The scattering length of the potential e^(−r) + 4r²e^(−2r) in the s wave, bounded by its Born series

In the continuum in three dimensions, H = −∇² + g v(r) (ħ = 1, mass ½), with v(r) = e^(−r) + 4r²e^(−2r). At zero energy and ℓ = 0 the radial function R approaches 1 − a/r. How tightly do N Born terms confine a at g = 6 and g = −0.32, and what changes with v multiplied by e^(−r)?

Bounds are rounded outwards (lower ones down, upper ones up), as is the limit on the eigenvalues x, but coefficients in formulas go to the nearest. Percentages, except shares of μ, come from the printed numbers.

Expand r R = Σ(−g)ⁿfₙ from the free solution f₀ = r. Later orders are bounded and solve −fₙ₊₁″ = v fₙ with fₙ₊₁(0) = 0. Then a = m₀g − m₁g² + m₂g³ − …, with mₙ = fₙ₊₁(∞).

v f₀ = r e^(−r) + 4r³e^(−2r)
f₁ = 5 − (2 + r)e^(−r) − (3 + 9r/2 + 3r² + r³)e^(−2r)
m₀ = 5
v f₁ = 5e^(−r) − (2 + r − 20r²)e^(−2r) − (3 + 9r/2 + 11r² + 5r³)e^(−3r) − (12r² + 18r³ + 12r⁴ + 4r⁵)e^(−4r)
f₂ = 177173/20736 − 5e^(−r) − (27/4 + 39r/4 + 5r²)e^(−2r) + (160/81 + 175r/54 + 7r²/3 + 5r³/9)e^(−3r) + (315/256 + 477r/128 + 81r²/16 + 57r³/16 + 11r⁴/8 + r⁵/4)e^(−4r)
m₁ = 177173/20736 ≈ 8.544223
m₂ ≈ 15.58938, m₃ ≈ 28.65809, m₄ ≈ 52.73833, m₅ ≈ 97.06770, m₆ ≈ 178.6626

These are moments of a positive measure μ on the eigenvalues x of the Birman–Schwinger kernel K = √v (−∇²)⁻¹ √v, and a = ∫ g dμ/(1 + gx). Here Tr K = 5/2 = 2.5, which exceeds each x, so 0 < x < 1/0.4. For g > −0.4, Jensen's inequality for dμ shows that 5g/(1 + 177173g/103680) is below a for repulsion and above it for attraction. For x dμ it gives a ≤ 5g − (177173g²/20736)/(1 + 1.82455g). For (1 − 0.4x)dμ, whose mean is (m₁ − 0.4m₂)/(m₀ − 0.4m₁) ≈ 1.45892, it gives a ≥ 3.79970g/(1 + 1.45892g) + 1.20030g/(1 + 5g/2). With m₀m₂ − m₁² ≈ 4.9431, m₀m₃ − m₁m₂ ≈ 10.091 and m₁m₃ − m₂² ≈ 1.8324, the two-point Gauss rule sharpens the first formula to (5g + 1.66319g²)/(1 + 2.04148g + 0.370702g²). Decimals are shown rounded, while these formulas, the Born sums and the bounds use unrounded ones. The tables use such rules for N moments, fixing nodes at the ends of the range as needed (Radau, Lobatto), and gaps are relative to a as found by direct integration.

At g = 6 the series diverges, its radius being below m₀/m₁ ≈ 0.5852:
N | Born sum | lower | upper | gap
1 | 30.00 | 1.87 | 30.0 | 812%
2 | −277.6 | 2.66 | 10.78 | 234%
3 | 3090 | 2.78 | 4.26 | 43%
4 | −34050 | 3.379 | 4.14 | 22%
5 | 376000 | 3.388 | 3.497 | 3.1%
6 | −4153000 | 3.4625 | 3.494 | 0.91%
7 | 4.586×10⁷ | 3.4628 | 3.46676 | 0.11%
Direct integration (uncertified) gives 3.46606, so the upper bound has 89% of the slack at N = 4.

At g = −0.32 the sector has no bound state, since 0.32 < 0.4:
N | Born sum | lower | upper | gap
1 | −1.600 | −8.00 | −1.60 | 172%
2 | −2.475 | −5.98 | −3.53 | 66%
3 | −2.986 | −4.21 | −3.702 | 14%
4 | −3.286 | −3.766 | −3.71651 | 1.3%
5 | −3.463 | −3.7180 | −3.7168015 | 0.032%
6 | −3.567 | −3.716839 | −3.716809236 | 0.00080%
Direct integration (uncertified) gives −3.716809321, so the four-term sum misses by 12% and the Gauss rule by 0.0081%.

With v multiplied by e^(−r):
v f₀ = r e^(−2r) + 4r³e^(−3r)
f₁ = 209/324 − (1/4 + r/4)e^(−2r) − (32/81 + 8r/9 + 8r²/9 + 4r³/9)e^(−3r)
m₀ = 209/324 ≈ 0.6450617
v f₁ = 209e^(−2r)/324 + 209r²e^(−3r)/81 − (1/4 + r/4)e^(−4r) − (32/81 + 8r/9 + 17r²/9 + 13r³/9)e^(−5r) − (128r²/81 + 32r³/9 + 32r⁴/9 + 16r⁵/9)e^(−6r)
f₂ = 69312929/291600000 − 209e^(−2r)/1296 − (418/2187 + 836r/2187 + 209r²/729)e^(−3r) + (3/128 + r/64)e^(−4r) + (14998/253125 + 86r/625 + 163r²/1125 + 13r³/225)e^(−5r) + (70/2187 + 106r/729 + 8r²/27 + 76r³/243 + 44r⁴/243 + 4r⁵/81)e^(−6r)
m₁ ≈ 0.2376987
m₂ ≈ 0.09327655, m₃ ≈ 0.03688720
Now Tr K = 59/108 ≈ 0.54630, so 0 < x < 1/1.83. For g > −1.83, 0.504591g/(1 + 0.318949g) + 0.140471g/(1 + 100g/183) ≤ a ≤ 209g/324 − 0.237699g²/(1 + 0.392415g). At g = 6 that is 1.236 ≤ a ≤ 1.320, around the integrated 1.2953, a gap of 6.5% instead of 43%. The Gauss rule (209g/324 + 0.0476544g²)/(1 + 0.442365g + 0.0184062g²) gives a ≥ 1.2939. Numerically, the largest x is 1/2.525 instead of 1/0.5433, and its share of μ 92% again.